Casimir inequalities for a spin-½ Heisenberg strip with one site, one triangle and five squares per cell

Each site n ∈ ℤ has a spin Sₙ of length ½ (ħ = 1), and

H = Σₙ [Sₙ·Sₙ₊₂ + 2 (Sₙ·Sₙ₊₃ + Sₙ·Sₙ₊₄)].

Bound the ground-state energy per site, e, in exact rationals by adding angular momenta.

Bounds and percentage ranges are rounded outwards (lower ends down, upper ends up), but a fraction's decimal after ≈ is rounded to the nearest. The gap and percentages come from the printed bounds.

Averaged over n, let x = ⟨Sₙ·Sₙ₊₂⟩, y = ⟨Sₙ·Sₙ₊₃⟩ and z = ⟨Sₙ·Sₙ₊₄⟩, so that e = x + 2y + 2z. A block here is two groups of spins, with one coupling inside each and one between them. The pairs in a group of total length A add up to [A(A + 1) − Σs(s + 1)]/2, and groups of lengths A ≥ B have a scalar product in [−B(A + 1), AB]. A block's lowest level is a linear inequality on the means, and a linear program combines these.

Single bonds give x ≥ −3/4, y ≥ −3/4 and z ≥ −3/4, so e ≥ −3/4 − 3/2 − 3/2 = −15/4 = −3.75.

Blocks of three spins:
- (S₁ + S₃ + S₅)² ≥ 3/4 (spin ½ or more) puts its three pairs' sum at or above (3/4 − 3×3/4)/2, so 2x + z ≥ −3/4 (the last optimum had −9/4).
- S₄·(S₁ + S₇) ≥ −½×(1 + 1), so y ≥ −1/2 (was −3/4).
- S₅·(S₁ + S₂) ≥ −½×(1 + 1), so y + z ≥ −1 (was −3/2).
Then e = (1/2)(2x + z) + (1/2)y + (3/2)(y + z) ≥ −3/8 − 1/4 − 3/2 = −17/8 = −2.125. An optimal point is x = −1/8, y = −1/2, z = −1/2.

Blocks of four spins:
- S₅·(S₁ + S₂ + S₈) ≥ −½×(3/2 + 1), so 2y + z ≥ −5/4 (was −3/2).
- S₅·(S₁ + S₂ + S₉) ≥ −½×(3/2 + 1), so y + 2z ≥ −5/4 (was −3/2).
Then e = (1/2)(2x + z) + (5/6)(2y + z) + (1/3)(y + 2z) ≥ −3/8 − 25/24 − 5/12 = −11/6 ≈ −1.8333. An optimal point is x = −1/6, y = −5/12, z = −5/12.

Blocks of five spins:
- S₅·(S₁ + S₂ + S₈ + S₉) ≥ −½×(2 + 1), so y + z ≥ −3/4 (was −5/6).
Then e = (1/2)(2x + z) + (y + z) + (1/2)(2y + z) ≥ −3/8 − 3/4 − 5/8 = −7/4 = −1.75. An optimal point is x = −1/4, y = −1/2, z = −1/4. Such blocks of six gain nothing in x, y and z alone.

Bring in the uncoupled p = ⟨Sₙ·Sₙ₊₁⟩, which must cancel in the end:
- With S₃ + S₄ + S₅ of length ½ or 3/2, (S₁ + S₇)·(S₃ + S₄ + S₅) + S₃·S₄ + S₃·S₅ + S₄·S₅ is at least −1 − 3/4 = −7/4 or −5/2 + 3/4 = −7/4, so 3x + 2y + 2z + 2p ≥ −7/4.
- With S₁ + S₃ of length 0 or 1, −2 S₂·(S₁ + S₃) + S₁·S₃ is at least 0 − 3/4 = −3/4 or −1 + 1/4 = −3/4, so x − 4p ≥ −3/4.
Then e = (2/7)(3x + 2y + 2z + 2p) + (1/7)(x − 4p) + (10/7)(y + z) ≥ −1/2 − 3/28 − 15/14 = −47/28 ≈ −1.6786. An optimal point is x = −5/28, y = −23/56, z = −19/56, p = 1/7.

Bring in the uncoupled q = ⟨Sₙ·Sₙ₊₆⟩, r = ⟨Sₙ·Sₙ₊₇⟩ and t = ⟨Sₙ·Sₙ₊₈⟩, which must cancel in the end:
- (S₁ + S₃ + S₄ + S₅ + S₇)² ≥ 3/4 (spin ½ or more) puts its ten pairs' sum at or above (3/4 − 5×3/4)/2, so 3x + 2y + 2z + 2p + q ≥ −3/2.
- With S₁ + S₃ of length 0 or 1, −2 S₉·(S₁ + S₃) + S₁·S₃ is at least 0 − 3/4 = −3/4 or −1 + 1/4 = −3/4, so x − 2q − 2t ≥ −3/4.
- With S₁ + S₂ + S₈ + S₉ of length 0, 1 or 2, 4 S₅·(S₁ + S₂ + S₈ + S₉) + S₁·S₂ + S₁·S₈ + S₁·S₉ + S₂·S₈ + S₂·S₉ + S₈·S₉ is at least 0 − 3/2 = −3/2, −4 − 1/2 = −9/2 or −6 + 3/2 = −9/2, so 8y + 8z + 2p + q + 2r + t ≥ −9/2.
- With S₁ + S₂ of length 0 or 1, −2 S₈·(S₁ + S₂) + S₁·S₂ is at least 0 − 3/4 = −3/4 or −1 + 1/4 = −3/4, so p − 2q − 2r ≥ −3/4.
- S₁·S₈ ≤ ½×½, so r ≤ 1/4.
Then e = (2/9)(3x + 2y + 2z + 2p + q) + (17/72)(x − 4p) + (7/72)(x − 2q − 2t) + (7/36)(8y + 8z + 2p + q + 2r + t) + (1/9)(p − 2q − 2r) − (1/6)r ≥ −1/3 − 17/96 − 7/96 − 7/8 − 1/12 − 1/24 = −19/12 ≈ −1.5833. An optimal point is x = −7/36, y = −29/81, z = −109/324, p = 5/36, q = 7/36, r = 1/4, t = 1/12.

All two-group blocks of up to six among nine consecutive spins, with 8 unknowns, give e ≥ −55/36 ≈ −1.5278 from 8 inequalities, a separate certificate that is not printed. The uncoupled p, q, r and t were picked with hindsight, by trying subsets of the means in this program's certificate.

From above, take products of blocks in which two groups at full length are coupled to their least total spin. The projection theorem gives the moments, and a bond between blocks has their product. Periods of 1, 2, 3, 4 and 6 sites were searched.
- Single spins, repeated every six sites: point S₁, S₂, S₆ up and S₃, S₄, S₅ down. Then x = (−4×1/4 + 2×1/4)/6 = −1/12, y = −1/4 and z = (−4×1/4 + 2×1/4)/6 = −1/12, so e ≤ −3/4 = −0.75.
- Pairs, repeated every six sites: couple S₃ with S₆ to a singlet, so that ⟨S₃·S₆⟩ = −3/4; point S₁, S₂ up and S₄, S₅ down. Then x = (4×0 − 2×1/4)/6 = −1/12, y = (−4×1/4 − 3/4 + 0)/6 = −7/24 and z = (−2×1/4 + 4×0)/6 = −1/12, so e ≤ −5/6 ≈ −0.8333.
- Up to four spins, repeated every six sites: couple S₁ with S₄ to a singlet, so that ⟨S₁·S₄⟩ = −3/4; couple S₂ + S₉ (spin 1) with S₅ + S₆ (spin 1) to a singlet, so that, for example, ⟨S₂·S₅⟩ = −1/2. Then x = 0, y = (−3/4 − 2×1/2 + 3×0)/6 = −7/24 and z = (4×0 − 2×1/2)/6 = −1/6, so e ≤ −11/12 ≈ −0.9167.

Numerically, weighted clusters of 13 spins certify e ≥ −1.434 (9 s), and a matrix-product state of bond dimension 32 certifies e ≤ −1.315 (0.8 s). The gap between the rational bounds −55/36 (from all two-group blocks) and −11/12 is 0.611, about 46% of |e| ≈ 1.315. By the numerical bounds, the rational lower bound's own error is 15 to 35% of that gap.

The matrix-product state has x = −0.077, y = −0.334, z = −0.285, p = 0.143, q = 0.136, r = 0.174 and t = 0.077 (uncertified). Its excess over −19/12, which includes its own error, is the sum of each inequality's slack times its multiplier:

inequality | slack | multiplier | product
3x + 2y + 2z + 2p + q ≥ −3/2 | 0.453 | 2/9 | 0.101
x − 4p ≥ −3/4 | 0.101 | 17/72 | 0.024
x − 2q − 2t ≥ −3/4 | 0.247 | 7/72 | 0.024
8y + 8z + 2p + q + 2r + t ≥ −9/2 | 0.395 | 7/36 | 0.077
p − 2q − 2r ≥ −3/4 | 0.273 | 1/9 | 0.030
r ≤ 1/4 | 0.076 | 1/6 | 0.013

These products, from the rounded means, add up to 0.269.

With coupling J on the y and z bonds, e = x + Jy + Jz. Keep to coupled pairs. Other blocks then matter too:
- S₃·(S₁ + S₅) ≥ −½×(1 + 1), so x ≥ −1/2.
- S₄·(S₁ + S₂ + S₆) ≥ −½×(3/2 + 1), so 2x + y ≥ −5/4.
- S₄·(S₁ + S₂ + S₆ + S₇) ≥ −½×(2 + 1), so x + y ≥ −3/4.

J | optimal x, y, z | e ≥
0 to 1/3 | −1/2, −1/4, 1/4 | −1/2
1/3 to 4 | −1/4, −1/2, −1/4 | −1/4 − (3/4)J